Freezing one spin at a time: a lower bound for an acyclic C₁₁H₁₃ cation in the Hubbard model

The neutral parent is C₁₁H₁₃, with the SMILES [CH2]C(=C)C(=C)C=C(C=C)C=C. Its 11 carbons, numbered in that order, have one π orbital each, and the 10 bonds are 1–2–3, 4–5, 6–7–8–9, 10–11, 2–4, 4–6 and 7–10. The Hamiltonian is H = −t Σ hᵢⱼ + U Σ nᵢ↑nᵢ↓, where hᵢⱼ = Σσ (c†ᵢσ cⱼσ + h.c.) hops along a bond. Here t = 1 and U = 6, so energies are in units of t.

We bound E₀, the lowest energy of this finite lattice model with 10 π electrons, from below using only 11×11 matrices.

Bounds are rounded outwards (lower ones down, upper ones up), unless marked “about”. Gaps and percentages come from the printed numbers.

The Hückel levels are ±2.158, ±1.792, ±1 (twice), ±0.366 and 0, so 10 free electrons close a shell below a gap of 0.366. Minimizing the one-body part and the interaction separately gives about −12.63. From above, the best determinant found, which breaks spin symmetry with |n↑ − n↓| up to 0.95, gives −4.172 and a Lanczos vector of spin 0 over 213,444 determinants gives E₀ ≤ −5.600, a correlation energy of 1.428.

Every multiplet has a state with five electrons of each spin. Write H = H↑ + H↓, where H↑ has the up spins' one-body terms and half of the interaction. The down electrons don't move in H↑ (a Falicov–Kimball model), so its minimum is found by freezing them on five atoms, raising those by 3, and filling the lowest five levels. H↓ has the same minimum. There are 462 patterns, in 204 symmetry classes, and all were bounded in interval arithmetic in 0.02 s. These are the lowest eight and the highest two. A bond is cut if just one of its ends holds a frozen electron.

frozen on | equivalent patterns | bonds cut | moving electrons there | energy ≥
{1, 3, 7, 9, 11} | 1 | 7 | 0.41 | −3.4864
{1, 3, 4, 9, 11} | 1 | 7 | 0.40 | −3.4674
{5, 6, 7, 9, 11} | 1 | 6 | 0.40 | −3.3354
{1, 3, 7, 9, 10} | 2 | 6 | 0.41 | −3.3221
{1, 3, 5, 8, 10} | 1 | 7 | 0.42 | −3.3074
{1, 3, 5, 9, 11} | 1 | 5 | 0.39 | −3.2904
{1, 3, 6, 8, 10} | 1 | 8 | 0.44 | −3.2894
{1, 3, 4, 9, 10} | 2 | 8 | 0.44 | −3.2894
{1, 2, 3, 4, 5} | 1 | 1 | 0.17 | −2.2791
{2, 4, 7, 8, 10} | 1 | 7 | 0.59 | −2.1390

With {1, 3, 7, 9, 11} frozen, the filled levels are −1.859, −0.900, −0.377, −0.303 and −0.047, and the next is 1.521. Before rounding, the filled levels add up to the table's first energy, so E₀ ≥ 2×(−3.4864) = −6.9728. That closes 80% of the distance from −12.63 to the upper bound and leaves 96% of the correlation energy.

Nothing yet makes the frozen and the moving electrons share one density, as the two spins do at Sᶻ = 0 in any multiplet. Adding Σ wᵢ(nᵢ↑ − nᵢ↓) to H↑ and subtracting it from H↓ leaves H unchanged, and keeps the halves mirror images. A moving electron now pays wᵢ and a frozen one −wᵢ. The table gives mean densities per spin and atom for the pattern above, each rounded on its own, and tuned values of w, with w₁ = 0.

equivalent atoms | frozen | moving | trial state | w
1, 3 | 1 | 0.06 | 0.49 | 0
2 | 0 | 0.79 | 0.48 | 0.21
4 | 0 | 0.48 | 0.43 | 0.19
5 | 0 | 0.78 | 0.47 | 0.01
6 | 0 | 0.79 | 0.41 | 0.08
7 | 1 | 0.15 | 0.39 | 0.18
8, 10 | 0 | 0.87 | 0.45 | 0.12
9, 11 | 1 | 0.07 | 0.47 | 0.03

lowest patterns now | bonds cut | filled levels' sum ≥ | Σw over the pattern | energy ≥
{5, 6, 7, 9, 11} | 6 | −2.8475 | 0.33 | −3.1775
{4, 5, 7, 9, 10} | 6 | −2.6437 | 0.53 | −3.1737
{1, 2, 5, 6, 8} | 7 | −2.7531 | 0.42 | −3.1731
{2, 5, 6, 8, 9} | 7 | −2.7222 | 0.45 | −3.1722
{4, 5, 7, 9, 11} | 7 | −2.7316 | 0.44 | −3.1716
{1, 2, 7, 9, 11} | 7 | −2.7214 | 0.45 | −3.1714

So E₀ ≥ 2×(−3.1775) = −6.3550, and the gap shrinks by 45%, to 53% of the correlation energy. For other U and electron numbers N the same steps give:

U | N | a lowest pattern at w = 0 | bonds cut | E₀ ≥ | with tuned w | E₀ ≤ (determinant)
−4 | 10 | {2, 5, 6, 8, 10} | 10 | −26.647 | −26.430 | −24.632
0.5 | 10 | {1, 3, 7, 9, 11} | 7 | −11.705 | −11.546 | −11.445
2 | 10 | {1, 3, 7, 9, 11} | 7 | −9.668 | −9.262 | −8.204
4 | 10 | {1, 3, 7, 9, 11} | 7 | −8.001 | −7.426 | −5.481
8 | 10 | {1, 3, 7, 9, 11} | 7 | −6.296 | −5.701 | −3.493
16 | 10 | {1, 3, 7, 9, 11} | 7 | −5.020 | −4.604 | −2.607
6 | 8 | {1, 3, 5, 9} | 4 | −9.203 | −8.212 | −5.691
6 | 12 | {2, 4, 5, 6, 8, 10} | 7 | −0.973 | −0.355 | 1.828